A stack of three layers of electrons

Fermions with the Coulomb interaction fill parallel planes, each with density 1/(πr_s²) and a neutralizing background in that plane, with no tunnelling. In Hartree units, we bound the ground-state energy per particle, ε, for d = 10, 20 and 40.

Layer | Height z | Charge | r_s | Flavours | Principal masses
1 | 0 | −1 | 30 | 1 | 1, 9
2 | d | −1 | 30 | 1 | 1, 2
3 | 2d | −1 | 30 | 6 | 5

Bounds on ε are rounded outwards (lower ones down, upper ones up). Gaps and the trial's gain come from the printed numbers.

A layer with ν flavours has kinetic energy at least t = 1/(ν m r_s²), and its Fermi sea has the exchange energy −8/(3π√ν r_s), with m the masses' geometric mean and exchange reduced by the ellipse. From above, each layer is independently a sea, a polarized sea or a crystal (a polarized determinant of Gaussians on a triangular lattice). Let x be its share of the particles.

Layer | Share x | t | Exchange | Best state | Kinetic | Potential
1 | 1/3 | 0.000370 | −0.0263 | crystal | 0.00202 | −0.03470
2 | 1/3 | 0.000786 | −0.0281 | crystal | 0.00273 | −0.03470
3 | 1/3 | 0.0000370 | −0.0116 | crystal | 0.00117 | −0.03555
So Σxt = 0.000398 and ε ≤ −0.0330.

From below (Onsager, Lieb–Narnhofer), smear each charge of layer i, and its background, over a ball of radius Rᵢ, and let zᵢⱼ be the layers' distances. By Newton's theorem that can only lower repulsion. The smeared energy is positive, once the self-energies 3x/(5R) are added. A sheet's potential is −2πn|z|, so unsmearing the backgrounds costs xᵢ⟨|zᵢⱼ + h − h′| − zᵢⱼ⟩/r_s,j² for each ordered pair of layers, h and h′ being heights in their balls. Within a layer that's 18xR/(35r_s²). For hollow shells 3/5 and 18/35 become 1/2 and 2/3.

d = 10 | 1 | 2 | 3
R | 22 | 21 | 22
R/r_s | 0.73 | 0.70 | 0.73
self-energy | 0.009091 | 0.009524 | 0.009091
own background | 0.004190 | 0.004000 | 0.004190
The overlap 1–2 (22 + 21 > 10) costs 0.002772, 2–3 (21 + 22 > 10) costs 0.002772 and 1–3 (22 + 22 > 20) costs 0.000628. So ε ≥ 0.000398 − 0.027706 − 0.012380 − 0.006172, which certifies −0.0459.

d = 20 | 1 | 2 | 3
R | 26 | 24 | 26
R/r_s | 0.87 | 0.80 | 0.87
self-energy | 0.007692 | 0.008333 | 0.007692
own background | 0.004952 | 0.004571 | 0.004952
The overlap 1–2 (26 + 24 > 20) costs 0.001099, 2–3 (24 + 26 > 20) costs 0.001099 and 1–3 (26 + 26 > 40) costs 0.000013. So ε ≥ 0.000398 − 0.023717 − 0.014475 − 0.002211, which certifies −0.0401.

d = 40 | 1 | 2 | 3
R | 31 | 30 | 31
R/r_s | 1.0 | 1.0 | 1.0
self-energy | 0.006452 | 0.006667 | 0.006452
own background | 0.005905 | 0.005714 | 0.005905
The overlap 1–2 (31 + 30 > 40) costs 0.000103 and 2–3 (30 + 31 > 40) costs 0.000103. So ε ≥ 0.000398 − 0.019571 − 0.017524 − 0.000206, which certifies −0.0370.

ε ≥ | d = 10 | d = 20 | d = 40
equal shells | −0.0481 (R = 17.1) | −0.0419 (R = 20) | −0.0384 (R = 25)
unequal shells | −0.0481 | −0.0418 | −0.0384
unequal balls | −0.0459 | −0.0401 | −0.0370
best gap/0.0334, the trial's gain over Σxt | 39% | 21% | 12%